Rotational levels of ¹¹⁴Cd³⁵Cl up to J = 80

For the ²Σ⁺ state of ¹¹⁴Cd³⁵Cl, with electron spin ignored, let ρ = r/(2.353 Å) > 0 be the scaled bond length and z = 1 − 1/ρ. At rotational quantum number J, in cm⁻¹,

H_J = 0.1138(−d²/dρ² + J(J + 1)/ρ²) + V, V = 231600z² − 308000z³ − 100000z⁴ − 2420000z⁵ + 16000000z⁶.

The constant B = 0.1138 belongs to the reduced mass 26.755 u. V was fitted to CCSD(T)/def2-TZVPP energies from 2.16 to 2.77 Å (rms error 2 cm⁻¹ about its unrounded minimum) and made to keep a single well outside that range; the rounded numbers define H_J.

Bound the lowest eigenvalue E(J) for J ≤ 80, and the rotational constant B₀ = 0.1138⟨1/ρ²⟩ of the J = 0 state. All claims are about this model, not about experiment.

Bounds, including the coefficients of linear ones, the range of B₀'s percentage change and any figure marked "at least", are rounded outwards (lower ones down, upper ones up). Gaps and percentages come from the printed numbers.

By Sturm's theorem V ≥ 170670z² for all z < 1. The right side is Kratzer's potential, 170670/ρ² − 341340/ρ + 170670. Its 1/ρ² term joins the centrifugal one, leaving a Coulomb problem at any J. With g = 170670/0.1138 = 1499736.38 and n = ½ + √(g + (J + ½)²),

E(J) ≥ 170670·(1 − g/n²).

At J = 0, n = 1225.137346 and E ≥ 139.3; at J = 80, n = 1227.780176 and E ≥ 872.6. The curve 170000z², also under V and with its own g = 1493848.86, gives a lower bound β on the next level when n is raised by 1.

Trial functions ρ^p exp(−bρ) have rational moments. For J = 0 take p = 1425 and b = 1423, so that (2850 − k)⟨zᵏ⁺¹⟩ = (4 − 2k)⟨zᵏ⟩ + k⟨zᵏ⁻¹⟩ and ⟨z⟩ = 0.00140, ⟨z²⟩ = 0.00035199, ⟨z³⟩ = 9.86×10⁻⁷, ⟨z⁴⟩ = 3.70×10⁻⁷, ⟨z⁵⟩ = 8.65×10⁻¹⁰ and ⟨z⁶⟩ = 6.49×10⁻¹⁰. The kinetic energy is 0.1138·1423²/2849 = 80.883 and ⟨V⟩ = 81.520 − 0.304 − 0.037 − 0.002 + 0.010. The sum ε, rounded up below, is an upper bound, and with the variance σ² Temple's lower bound is ε − σ²/(β − ε).

J | Kratzer's bound | p | b | ε | σ² | β | Temple's bound
0 | 139.3 | 1425 | 1423 | 162.08 | 26.1 | 416.5 | 161.96
20 | 187.0 | 1425.3 | 1423 | 209.74 | 26.0 | 464.1 | 209.63
40 | 325.5 | 1423.2 | 1420 | 348.10 | 26.1 | 602.2 | 347.98
60 | 554.2 | 1421.6 | 1417 | 576.80 | 26.0 | 830.4 | 576.69
80 | 872.6 | 1416.5 | 1410 | 895.32 | 26.3 | 1148 | 895.21

At J = 80 the gap between the bounds, relative to the rotational energy 733.2, is 3.1% with Kratzer's curve (200 ms) and 0.015% with Temple's (60 ms, given β). Mixing in the powers ρ^(p−2) to ρ^(p+2) gives [895.291801, 895.291850], or 6.7×10⁻⁶% (4 ms, given β, p and b), and with ρ^(p−4) to ρ^(p+4) the gap is 1.4×10⁻⁷% (6 ms). Those nine functions give 162.044338 ≤ E(0) ≤ 162.044339, 209.712347 ≤ E(20) ≤ 209.712348, 348.064480 ≤ E(40) ≤ 348.064481, 576.772443 ≤ E(60) ≤ 576.772444 and 895.291842 ≤ E(80) ≤ 895.291843.

H_J is linear in λ = J(J + 1), so E is a minimum of linear functions and concave in λ. It lies above the chord from λ = 0 to 6480, and below the line given by the J = 0 trial function, whose ⟨1/ρ²⟩ is 2846²/(2850·2849). For all 81 values of J at once,

162.044 + 0.113155λ ≤ E(J) ≤ 162.08 + 0.113521λ.

At J = 40 (λ = 1640) this reads 347.6182 ≤ E ≤ 348.25444. The chord loses 0.45 there, against 23 for Kratzer's curve.

B₀ is the slope at λ = 0, so it lies between the slopes of the chords on either side. The operator is just as well defined for the unphysical λ = ±¼. Thirteen functions give E ≥ 162.0159592860 at λ = −¼, E ≤ 162.0443389845 at 0 and E ≥ 162.0727186758 at ¼, so 0.113518765 ≤ B₀ ≤ 0.113518794. Zero-point motion thus changes the rotational constant of ¹¹⁴Cd³⁵Cl by −0.2472% to −0.2471%. Dunham's first-order estimate, with ω = 2√(0.1138·231600) and a₁ = −308000/231600 − 2, is B + 3B²(1 + a₁)/ω = 0.11352122, too high by at least 2.4×10⁻⁶.

Concavity also makes the rigid rotor E(0) + B₀λ an upper bound. Its certified excess, beside the usual centrifugal estimate (0.1138²/231600)λ², is:

J | excess | estimate
20 | [0.009871, 0.009886] | 0.00986381
40 | [0.150631, 0.150682] | 0.150395
60 | [0.75057, 0.75069] | 0.74905
80 | [2.35409, 2.35429] | 2.34799

At J = 80 the estimate is too low by at least 0.0061.

Gaps and ratios use the printed bounds unless stated. Intermediate decimals and uncertified values are each rounded from full precision.